20 strictly correlated electrons in a harmonic dot

In the continuous plane, 20 electrons have the angle-averaged density ρ of oscillator orbitals of unit length. By radial nodes and angular momentum, the occupations are 1 in (0, 0), 2 in (0, 1), 1 in (1, 0), 2 in (0, 2), 2 in (1, 1), 2 in (0, 3), 1 in (2, 0), 2 in (1, 2), 2 in (0, 4), 2 in (2, 1), 2 in (1, 3) and 1 in (0, 5). Pairs at distance d repel with w = 1/d. V is the least mean repulsion of any plan, a joint distribution of the 20 positions with density ρ.

Bounds on V are rounded outwards (lower ones down, upper ones up), and percentages come from the printed numbers unless stated otherwise.

A first bound uses only ∫r²ρ = 1·1 + 2·2 + 1·3 + 2·3 + 2·4 + 2·4 + 1·5 + 2·5 + 2·5 + 2·6 + 2·6 + 1·6 = 85. As Σ_{i<j} d² = 20Σ|r_i|² − |Σr_i|², the mean d² of the 190 pairs is at most (2/19)·85 ≈ 8.95, and since w is falling and convex in d², V is at least 190 times w at that d²: V ≥ 63.5.

Upper bounds. The mean number N(r) within r is 1, 2, … at r = 0.557, 0.790, 0.979, 1.14, 1.29, 1.42, 1.54, 1.66, 1.78, 1.91, 2.03, 2.15, 2.27, 2.40, 2.52, 2.64, 2.78, 2.95, 3.18. Cut ρ into 2000 thin annuli of equal weight, deal them into 100 equally likely configurations, optimize each one's angles and rotate it at random. Placing electrons at N(r) = t, 1 + t, 2 + t, … for 0 < t < 1 gives V ≤ 85.689, the zigzag t, 2 − t, 2 + t, 4 − t, 4 + t, … gives 85.620, and annealing the deal gives 85.529 (10 s).

Lower bounds. Suppose w ≥ g = u(r) + u(r′) + Σ_{l≤L} K_l(r, r′) cos lθ at all radii and mutual angles θ, where each kernel K_l is positive semidefinite. Summed over all pairs and self-pairs, its term is a sum of squared multipole moments, which average at least those of ρ (zero for l > 0). So V ≥ 19∫ρu + ½∬ρρK₀ − ½Σ∫ρK_l(r, r). A semidefinite program finds g in 20 radial splines, and interval arithmetic checks it everywhere, lowering it slightly where needed. Gaps to the best plan are relative to its repulsion:
L | unknowns | V ≥ | gap | time | g at r = r′ = 1.9
0 | 210 | 55.867 | 35% | 4 s | 0.263
1 | 420 | 72.558 | 15% | 8 s | 0.371 + 0.163 cos θ
2 | 630 | 79.391 | 7.2% | 8 s | 0.436 + 0.260 cos θ + 0.087 cos 2θ
3 | 840 | 82.589 | 3.4% | 8 s | 0.480 + 0.330 cos θ + 0.143 cos 2θ + 0.053 cos 3θ
4 | 1050 | 84.154 | 1.6% | 18 s | 0.512 + 0.379 cos θ + 0.185 cos 2θ + 0.087 cos 3θ + 0.031 cos 4θ
6 | 1470 | 85.263 | 0.31% | 22 s | 0.551 + 0.443 cos θ + 0.238 cos 2θ + 0.131 cos 3θ + 0.068 cos 4θ + 0.031 cos 5θ + 0.011 cos 6θ
8 | 1890 | 85.454 | 0.088% | 27 s | 0.568 + 0.471 cos θ + 0.263 cos 2θ + 0.151 cos 3θ + 0.085 cos 4θ + 0.045 cos 5θ + 0.021 cos 6θ + 0.008 cos 7θ + 0.002 cos 8θ
12 | 2730 | 85.466 | 0.074% | 54 s | 0.570 + 0.475 cos θ + 0.266 cos 2θ + 0.154 cos 3θ + 0.088 cos 4θ + 0.047 cos 5θ + 0.023 cos 6θ + 0.010 cos 7θ + 0.003 cos 8θ + 0.001 cos 9θ
Terms of g under 0.0005 in size are left out.

So 85.466 ≤ V ≤ 85.529. What follows is uncertified. In the best plan, multipole fluctuations account for 2% of the unrounded gap (l = 0), 3% (l = 1), 5% (l = 2), 4% (l = 3), 5% (l = 4), 2% (l = 5) and 2% (l = 6). The rest is any other l, w − g on the plan's pairs, and discretization.

The bound's derivative approximates the Kantorovich potential v = δV/δρ; a trap −v would balance the repulsion. The last three columns are averages over the best plan, for an electron at r and for the count within r:
r | N(r) | ρ | v − v(3.6) | r² × outward force | distance to nearest neighbour | count's variance
0.25 | 0.19 | 1.0 | 6.52 | 0.02 | 1.0 | 0.2
0.43 | 0.59 | 1.0 | 6.42 | 0.13 | 1.0 | 0.2
0.92 | 2.67 | 0.94 | 5.89 | 1.21 | 1.1 | 0.4
1.3 | 5.10 | 0.91 | 5.23 | 3.31 | 1.1 | 0.7
1.5 | 6.67 | 0.86 | 4.82 | 4.95 | 1.1 | 0.4
1.8 | 9.14 | 0.72 | 4.12 | 7.97 | 1.1 | 1.0
2 | 10.76 | 0.64 | 3.61 | 10.46 | 1.1 | 0.5
2.3 | 13.21 | 0.57 | 2.82 | 14.08 | 1.2 | 0.5
2.5 | 14.87 | 0.52 | 2.29 | 16.11 | 1.2 | 0.7
2.8 | 17.12 | 0.37 | 1.55 | 18.21 | 1.4 | 0.2
3.3 | 19.34 | 0.12 | 0.510 | 20.05 | 1.6 | 0.4
3.6 | 19.80 | 0.039 | 0 | 20.36 | 1.7 | 0.2

How closely the rounded series for g follow w at r = r′ = 1.9 (rounded and not yet lowered, they can slightly exceed it):
θ | w | L = 1 | L = 2 | L = 4 | L = 12
15° | 2.016 | 0.528 | 0.762 | 1.115 | 1.419
30° | 1.017 | 0.512 | 0.705 | 0.917 | 0.996
45° | 0.688 | 0.486 | 0.620 | 0.687 | 0.687
60° | 0.526 | 0.453 | 0.523 | 0.507 | 0.526
75° | 0.432 | 0.413 | 0.428 | 0.404 | 0.433
90° | 0.372 | 0.371 | 0.349 | 0.358 | 0.372
105° | 0.332 | 0.329 | 0.293 | 0.331 | 0.332
120° | 0.304 | 0.290 | 0.263 | 0.302 | 0.304
150° | 0.272 | 0.230 | 0.254 | 0.261 | 0.273
180° | 0.263 | 0.208 | 0.263 | 0.262 | 0.263

Each program's dual is a relaxed pair distribution. In any plan 20 + 2⟨Σ_{i<j} cos lθ⟩ is a mean square, but these distributions need to keep it nonnegative only for l ≤ L:
l | L = 1 | L = 2 | L = 4 | L = 12 | plan
1 | 0.05 | 0.2 | 0.1 | 0.1 | 0.05
2 | −352 | 0.3 | 1.1 | 0.3 | 0.3
3 | 75 | −337 | 0.8 | 4 | 3
4 | 375 | 92 | 4 | 2.7 | 2.2
5 | −70 | 52 | −288 | 0.7 | 0.7
6 | −307 | 336 | 109 | 16 | 21